The ground-state spin of Cu₁₀Ni₆ as a ring of 4 linked cubanes

Sites 1, 4, 5, 8, 9, 16 are Ni²⁺ (s = 1); sites 2, 3, 6, 7, 10…15 are Cu²⁺ (s = 1/2). H = Σ J Sᵢ·Sⱼ over 28 bonds (model values, cm⁻¹):
J = 60 on 1–2, 1–3, 2–4, 3–4, 5–6, 5–7, 6–8, 7–8, 9–10, 9–11, 9–12, 13–16, 14–16, 15–16
J = 30 on 12–13
J = −20 on 2–3, 6–7, 10–11, 10–12, 11–12, 13–14, 13–15, 14–15
J = 4 on 1–4, 1–16, 4–5, 5–8, 8–9
Without diagonalizing, which total spin from 0 to 11 has the least energy E(S)? M is the total Sᶻ.

Bounds are rounded outwards (lower ones down, upper ones up) unless marked “about”. Differences and the percentage come from the printed bounds.

Lieb–Mattis fails on the loop 1–2–4–1, with its 3 antiferromagnetic bonds. A best collinear state turns 2, 3, 5, 8, 10, 11, 12, 16 down and frustrates 1–4, 5–8, for an energy −487.5 + 2×8 = −471.5 and |M| = 0.

S(A) sums the spins on the sites A, and a ⊗ b → c gives the sizes of two spins and of their sum. In a coupled state Sᵢ acts as gᵢS(A) (projection theorem), with g = 1 at first. Joining A to B adds the energy K times the product S(A)·S(B), where K = Σ J gᵢgⱼ over the bonds between them:
  Align S(1,4) to 2: g = 1/2, inner bonds 4×1 = 4.
  Align S(2,3) to 1: g = 1/2, inner bonds −20×0.25 = −5.
  Align S(5,8) to 2: g = 1/2, inner bonds 4×1 = 4.
  Align S(6,7) to 1: g = 1/2, inner bonds −20×0.25 = −5.
  Align S(10,11,12) to 3/2: g = 1/3, inner bonds −3×20×0.25 = −15.
  Align S(13,14,15) to 3/2: g = 1/3, inner bonds −3×20×0.25 = −15.
  S(13,14,15) with S₁₆, 3/2 ⊗ 1 → 1/2: product (0.75 − 3.75 − 2)/2 = −2.5, K = 3×60×(1/3) = 60, energy −150; g scales by (3.75 − 2.5)/0.75 = 5/3 and −2/3.
  S(10,11,12) with S(13,14,15,16), 3/2 ⊗ 1/2 → 1: product (2 − 3.75 − 0.75)/2 = −1.25, K = 30×(1/3)×(5/9) = 50/9, energy −125/18; g scales by (3.75 − 1.25)/2 = 5/4 and −1/4.
  S(5,8) with S(6,7), 2 ⊗ 1 → 1: product (2 − 6 − 2)/2 = −3, K = 4×60×(1/2)×(1/2) = 60, energy −180; g scales by (6 − 3)/2 = 3/2 and −1/2.
  S(1,4) with S(5,6,7,8), 2 ⊗ 1 → 1: product (2 − 6 − 2)/2 = −3, K = 4×(1/2)×(3/4) = 1.5, energy −4.5; g scales by (6 − 3)/2 = 3/2 and −1/2.
  S₉ with S(10…16), 1 ⊗ 1 → 0: product (0 − 2 − 2)/2 = −2, K = 3×60×(5/12) = 75, energy −150.
  S(1,4…8) with S(2,3), 1 ⊗ 1 → 0: product (0 − 2 − 2)/2 = −2, K = 4×60×(1/2)×(3/4) = 90, energy −180.
So min E ≤ 2×4 − 2×5 − 2×15 − 2×150 − 125/18 − 2×180 − 4.5 = −6331/9, with S = 0. A matrix-product state certifies E(0) ≤ −706.08. Any sector with a lower bound above that is out.

Split H − 90M into solvable pieces, whose minima add up to a lower bound. M′ is a piece's own M:
  −24 S₂·S₃ is least at 1/2 ⊗ 1/2 → 1: 24×(−0.25) = −6; likewise S₆·S₇
  4 S₄·S₅ − 8M′ is least at 1 ⊗ 1 → 1: 4×(−1) − 8×1 = −12
  −20 S₁₀·S₁₁ is least at 1/2 ⊗ 1/2 → 1: 20×(−0.25) = −5; likewise S₁₄·S₁₅
  −20 S₁₀·S₁₂ is least at 1/2 ⊗ 1/2 → 1: 20×(−0.25) = −5; likewise S₁₁·S₁₂, S₁₃·S₁₄ and S₁₃·S₁₅
  14 S₁₂·S₁₃ − 12M′ is least at 1/2 ⊗ 1/2 → 0: 14×(−0.75) − 12×0 = −10.5
  8 S₁·S(2,3) − 8M′ is least at 1 ⊗ 1 → 0: 8×(−2) − 8×0 = −16; likewise S₈·S(6,7)
  8 S₄·S(2,3) − 8M′ is least at 1 ⊗ 1 → 0: 8×(−2) − 8×0 = −16; likewise S₅·S(6,7)
  4 S₉·S(10,11) − 4M′ is least at 1 ⊗ 1 → 0: 4×(−2) − 4×0 = −8; likewise S₁₆·S(14,15)
  4 S₉·S(8,10,11) − 8M′ is least at 1 ⊗ 2 → 1: 4×(−3) − 8×1 = −20; likewise S₁₆·S(1,14,15)
  52 S₉·S(10,11,12) − 78M′ is least at 1 ⊗ 3/2 → 1/2: 52×(−2.5) − 78×(1/2) = −169; likewise S₁₆·S(13,14,15)
  8 S₁₂·S(9,13) is least at 1/2 ⊗ 3/2 → 1: 8×(−1.25) = −10; likewise S₁₃·S(12,16)
  2 S(1,2,3,4)² − 8M′ is least at spin 1: 2×2 − 8×1 = −4; likewise S(5,6,7,8)²
  48 S(1,4)·S(2,3) − 66M′ is least at 2 ⊗ 1 → 1: 48×(−3) − 66×1 = −210; likewise S(5,8)·S(6,7)
Bonds in several pieces get their full J: 48 + 8 + 4 = 60 on 1–2, 2–4; 4 − 24 = −20 on 2–3; 52 + 2×4 = 60 on 9–10; 52 + 8 = 60 on 9–12; 14 + 2×8 = 30 on 12–13 (and bonds equivalent by symmetry). The pieces' fields total 66 + 3×8 = 90 on 1…8; 78 + 8 + 4 = 90 on 9, 10, 11, 14, 15, 16; 78 + 12 = 90 on 12, 13. Subtract the squares' s(s+1) terms, 22. The sum is −2×6 − 12 − 2×5 − 4×5 − 10.5 − 2×16 − 2×16 − 2×8 − 2×20 − 2×169 − 2×10 − 2×4 − 2×210 − 22 = −992.5, so at M = S, E(S) ≥ −992.5 + 90S. That reaches −706.08 at S ≈ 3.18, and excludes S ≥ 4.

A moment bound minimizes ⟨H⟩ requiring only ⟨O†O⟩ ≥ 0 for spin polynomials O of a given degree (at degree 3, scalars and vectors on connected sites), and that S² acts as S(S+1) in the moments used. Optimality adds two facts about a sector's lowest state: ⟨[H, Sᵢ·Sⱼ×Sₖ]⟩ = 0, and ⟨[O, [H, O]]⟩ ≥ 0 for O = Σ c Sᵢ·Sⱼ. Certified bounds on E(S) (costs are for S = 0), with a dash where one wasn't run:
S | multiplets | degree 1 (38 moments, <0.1 s) ≥ | degree 2 (1217, 3 s) ≥ | + optimality (1217, 4 s) ≥ | + degree 3 (3056, 17 s) ≥ | trial ≤
0 | 8025 | −1179.29 | −706.52 | −706.35 | −706.11 | −706.08
1 | 20,979 | −1175.29 | −704.65 | −704.43 | −704.04 | −703.89
2 | 26,490 | −1166.77 | −700.28 | – | – | –
3 | 24,312 | −1152.23 | −691.13 | – | – | –
The spins not listed are already excluded.

Degree 1 removes none; degree 2 removes S = 1, 2 and 3. E(0) is enclosed to 0.03 cm⁻¹ (0.0042% of 706.08). So the ground state has S = 0, as the collinear state suggests. The lowest level of another spin lies between −704.04 + 706.08 = 2.04 and −703.89 + 706.11 = 2.22 cm⁻¹ higher. In H − hM, no higher spin crosses before h = 2.04 cm⁻¹, about 2.2 T at g = 2 (0.9337 cm⁻¹ per tesla).

Uncertified, symmetrized ⟨Sᵢ·Sⱼ⟩ at S = 0 in the last relaxation (trial state in brackets), for one bond of each symmetry class: −0.76 (−0.76) on 1–2, 1.00 (1.00) on 1–4, −0.26 (−0.25) on 1–16, 0.25 (0.25) on 2–3, −0.74 (−0.74) on 2–4, −1.15 (−1.15) on 4–5, −0.86 (−0.86) on 9–10, −0.77 (−0.77) on 9–12, 0.25 (0.25) on 10–11, 0.25 (0.25) on 10–12, −0.32 (−0.32) on 12–13.